Energy bounds for the spin-½ Heisenberg chain with bonds from the substitution A → AB, B → AABB

An infinite chain has spins Sₙ of length ½ (ħ = 1). A bond of type A adds Sₙ·Sₙ₊₁ to H, and one of type B adds 0.5 Sₙ·Sₙ₊₁. The letters are those of the infinite word that A → AB, B → AABB generates. Bound the ground-state energy per site, e.

Bounds are rounded outwards (lower ones down, upper ones up). Gaps come from the printed bounds.

The word begins ABAABBABABAABBAABBABAABB. The letter counts transform by [[1, 2], [1, 2]], with leading eigenvalue 3, so A and B have frequencies 1/2 and 1/2. Counting longer words in the substituted ones gives theirs likewise. Share each term equally among the windows of three spins that hold it. H is the sum of the windows' operators, so e is at least the mean of their lowest levels.

bonds | frequency | operator | lowest level
AA | 1/6 | 0.5 S₁·S₂ + 0.5 S₂·S₃ | −0.5
AB | 1/3 | 0.5 S₁·S₂ + 0.25 S₂·S₃ | −(3 + 2√3)/16 ≈ −0.4040
BA | 1/3 | 0.25 S₁·S₂ + 0.5 S₂·S₃ | −(3 + 2√3)/16 ≈ −0.4040
BB | 1/6 | 0.25 S₁·S₂ + 0.25 S₂·S₃ | −0.25

So e ≥ −0.3944.

On four spins equal shares give −0.4124. Shares may depend on the word, if they still add up along the chain. These optimized and rounded ones do better:

bonds | frequency | operator | lowest level
AAB | 1/6 | 0.3 S₁·S₂ + 0.5 S₂·S₃ + 0.15 S₃·S₄ | −(19 + 2√91)/80 ≈ −0.4760
ABA | 1/6 | 0.2 S₁·S₂ + 0.2 S₂·S₃ + 0.2 S₃·S₄ | −(3 + 2√3)/20 ≈ −0.3232
ABB | 1/6 | 0.2 S₁·S₂ + 0.3 S₂·S₃ + 0.05 S₃·S₄ | −(11 + 2√31)/80 ≈ −0.2767
BAA | 1/6 | 0.15 S₁·S₂ + 0.5 S₂·S₃ + 0.3 S₃·S₄ | −(19 + 2√91)/80 ≈ −0.4760
BAB | 1/6 | 0.15 S₁·S₂ + 0.6 S₂·S₃ + 0.15 S₃·S₄ | −(9 + 6√3)/40 ≈ −0.4848
BBA | 1/6 | 0.05 S₁·S₂ + 0.3 S₂·S₃ + 0.2 S₃·S₄ | −(11 + 2√31)/80 ≈ −0.2767

So e ≥ −0.3856.

On five spins equal shares give −0.3783. These optimized and rounded ones do better:

bonds | frequency | operator | lowest level
AABB | 1/6 | 0.1 S₁·S₂ + 0.2 S₂·S₃ + 0.2 S₃·S₄ + 0.1 S₄·S₅ | −(2 + √13)/20 ≈ −0.2803
ABAA | 1/9 | 0.1 S₁·S₂ + 0.2 S₂·S₃ + 0.4 S₃·S₄ + 0.2 S₄·S₅ | −0.4285
ABAB | 1/18 | 0.1 S₁·S₂ + 0.3 S₂·S₃ + 0.9 S₃·S₄ + 0.2 S₄·S₅ | −0.7833
ABBA | 1/6 | 0 | 0
BAAB | 1/6 | 0.1 S₁·S₂ + 0.5 S₂·S₃ + 0.6 S₃·S₄ + 0.2 S₄·S₅ | −0.6657
BABA | 1/6 | 0 | 0
BBAA | 1/18 | 0.1 S₁·S₂ + 0.3 S₂·S₃ + 0.4 S₃·S₄ + 0.2 S₄·S₅ | −0.4706
BBAB | 1/9 | 0.1 S₁·S₂ + 0.4 S₂·S₃ + 0.9 S₃·S₄ + 0.2 S₄·S₅ | −0.8048

So e ≥ −0.3644.

From above, cut the chain into blocks in symmetrized ground states, so that cut bonds average to zero. For example, open blocks have ground energies −0.750 for A, −0.375 for B, −1.286 for AAB, −1.526 for ABA, −1.161 for ABB and −1.000 for BAB. Optimized cuts give e ≤ −0.312 for blocks of up to 2 spins, −0.340 for 4, −0.345 for 6, −0.3471 for 8, −0.3485 for 10, −0.3495 for 12 and −0.3497 for 14. With up to six, the main blocks are AABBA (67% of the spins) and ABAAB (33%). After 6 substitutions A and B become blocks of 486 and 972 spins that tile the chain with the frequencies of A and B. On them, matrix-product states of bond dimension 16 have energies of at most −171.24 and −342.52, so the mean energy over the mean length gives e ≤ −0.3523.

In the optimized lower bounds below, each window may pass to the next any operator on their common spins, which can beat the shares printed above. A gap is the distance to −0.3523, as a fraction of |e| ≈ 0.3523.

spins | words | equal shares | gap | optimized | gap | time
3 | 4 | −0.3944 | 12% | −0.3944 | 12% | 0.08 s
4 | 6 | −0.4124 | 17% | −0.385 | 9.3% | 0.2 s
5 | 8 | −0.3783 | 7.4% | −0.363 | 3.0% | 0.4 s
6 | 10 | −0.385 | 9.3% | −0.3620 | 2.8% | 0.7 s
7 | 12 | −0.371 | 5.3% | −0.35641 | 1.2% | 1 s
8 | 14 | −0.374 | 6.2% | −0.3564 | 1.2% | 8 s

Hence −0.3564 ≤ e ≤ −0.3523. The lower bound comes from the optimized windows of eight spins in this table, by a separate certificate that is not printed.